Six protons in the 0g9/2 shell with J = 0 and J = 2 pairing: bounds on the lowest I = 4 level

Six protons occupy one j = 9/2 orbit, a finite basis of 10 states, as in the simplest model of ⁹⁶Pd on a ⁹⁰Zr core. In MeV,
H = −n₀ − 0.5 n₂,
where n_J counts the pairs of angular momentum J = 0, 2, …, 8. Bound E, the lowest of the three levels with total spin I = 4.

After allowing for any numerical error, bounds are rounded outwards (lower ones down, upper ones up). Gaps and percentages come from the printed numbers.

⟨H⟩ depends only on the mean n_J ≥ 0, so minimizing it under any conditions that every state obeys bounds E from below. There are 6·5/2 = 15 pairs, so E ≥ 15·(−1) = −15. Written as a sum over pairs, I² fixes X = 6 n₂ + 20 n₄ + 42 n₆ + 72 n₈ at I(I + 1) + 6·4·j(j + 1) = 20 + 594 = 614. These sum rules give −6.48, at n₀ = 233/36 and n₈ = 307/36.

The square of the rank-k multipole operator (k = 2, …, 9) can't be negative. Recoupled into pairs, it is G_k = 6 + 2 Σ R_k(J) n_J ≥ 0, with R_k(J) = −10{9/2 9/2 J; 9/2 9/2 k} (a 6j symbol). The four holes form pairs too. In a channel of w = 2J + 1 states, reordering the operators counts h_J = n_J + w(1 − 2·6/10) ≥ 0 of them, so n₀ ≥ 1/5, n₂ ≥ 1, n₄ ≥ 9/5, n₆ ≥ 13/5 and n₈ ≥ 17/5. With v particles unpaired (the seniority), the quasi-spin Casimir gives n₀ = (6 − v)(6 − v)/20. The levels divide into 1 with v = 2 and 2 with v = 4, so n₀ ≤ 4/5.

Of these 14 inequalities the minimum violates eight. Each step imposes the violated one that raises the bound most. Only the closest runners-up are named, and bounds come from the unrounded minima.
1. G₃ = 6 − (858 n₀ + 299 n₂ − 347 n₄ − 160 n₆ + 420 n₈)/429 is −15.3 there. Imposing G₃ ≥ 0 gives E ≥ −2.89, at n₀ ≈ 2.89, n₆ ≈ 8.60 and n₈ ≈ 3.51. In its place, G₉ (which was −6.9) would give −2.91, n₀ ≤ 4/5 would give −3.90 and G₅ (which was −11) would give −4.61.
2. Imposing n₀ ≤ 4/5 gives E ≥ −2.46, at n₀ = 4/5, n₂ ≈ 3.31, n₆ ≈ 6.34 and n₈ ≈ 4.55. In its place, G₅ (which was −3.5) would give −2.64, G₇ (which was −4.9) would give −2.65 and n₄ ≥ 9/5 would give −2.66.
3. Imposing n₄ ≥ 9/5 gives E ≥ −2.27, at n₀ = 4/5, n₂ ≈ 2.94, n₄ = 9/5, n₆ ≈ 4.04 and n₈ ≈ 5.43. In its place, G₆ (which was −1.8) would give −2.36.
Now all 14 hold. The linear program's multipliers give a certificate, in which no term after the first is negative in this sector. Using Σ n_J = 15,
H = −449/198 + (13/70) G₃ + (16/77) (4/5 − n₀) + (13/126) h₄ + (29/3465) (X − 614) ≥ −449/198.
Leaving out one group at a time, the linear program falls to −2.60 without the odd-rank G_k, to −2.46 without seniority and to −2.36 without the hole pairs, and can spare the even-rank G_k.

Trial states in this sector bound E from above. The one of seniority 2, with n_J ≈ 0.80, 1.68, 2.84, 5.00, 4.68, gives E ≤ −1.63. The best I = 4 vector in 13 determinants (8 ms), with n_J ≈ 0.20, 3.06, 2.80, 3.47, 5.47, gives E ≤ −1.73. (A state of greatest G₂ does as well, to two decimals.) The best vector's excess of 0.54 MeV over −2.27 comes from the certificate's terms (multiplier times value in the unrounded state), led by (13/70)·1.67 for G₃ (57%), (16/77)·0.600 for (4/5 − n₀) (23%) and (13/126)·1.00 for h₄ (19%). The other 1% is rounding.

For O of the form a†a†a† (T1) or a†a†a (T2), the three-body terms of O†O + OO† ≥ 0 cancel, which leaves 22 matrix conditions on the n_J, of size ≤ 5. Step 3 violates eight, above all T2 at rank 3/2. That one implies −105 n₀ − 78 n₂ + 239 n₄ + 52 n₆ − 89 n₈ ≥ 0, where step 3 has −156, and this cut alone gives −2.16. With all 22, a minimum (uncertified) has n_J ≈ 0.80, 2.53, 2.47, 3.76, 5.44.
conditions | E ≥ | gap | time
sum rules | −6.48 | 848% | <1 ms
linear program | −2.27 | 96% | 1 ms
+ T1 | −2.20 | 84% | 20 ms
+ T2 | −2.07 | 61% | 30 ms
Gaps to the upper bound are shares of the 0.56 MeV of binding below −1.17, the mean energy of all states. So −2.07 ≤ E ≤ −1.73 MeV, with the lower bound from the T2 row, whose own certificate isn't printed.

Nearby spins have these numbers of levels, two lower bounds and upper bound.
I | levels | linear program | + T1, T2 | E ≤
0 | 2 | −2.65 | −2.57 | −2.56
2 | 2 | −2.39 | −2.15 | −2.02
3 | 1 | −2.21 | −1.88 | −0.88
4 | 3 | −2.27 | −2.07 | −1.73
5 | 1 | −2.06 | −1.78 | −1.19
6 | 3 | −2.09 | −1.89 | −1.56
7 | 1 | −1.85 | −1.57 | −1.29
8 | 2 | −1.84 | −1.65 | −1.57
The ground state lies at or below −2.56. Run on all 11 possible spins, listed or not, the linear program proves that it has I = 0, the least bound among the rest being −2.39 at I = 2.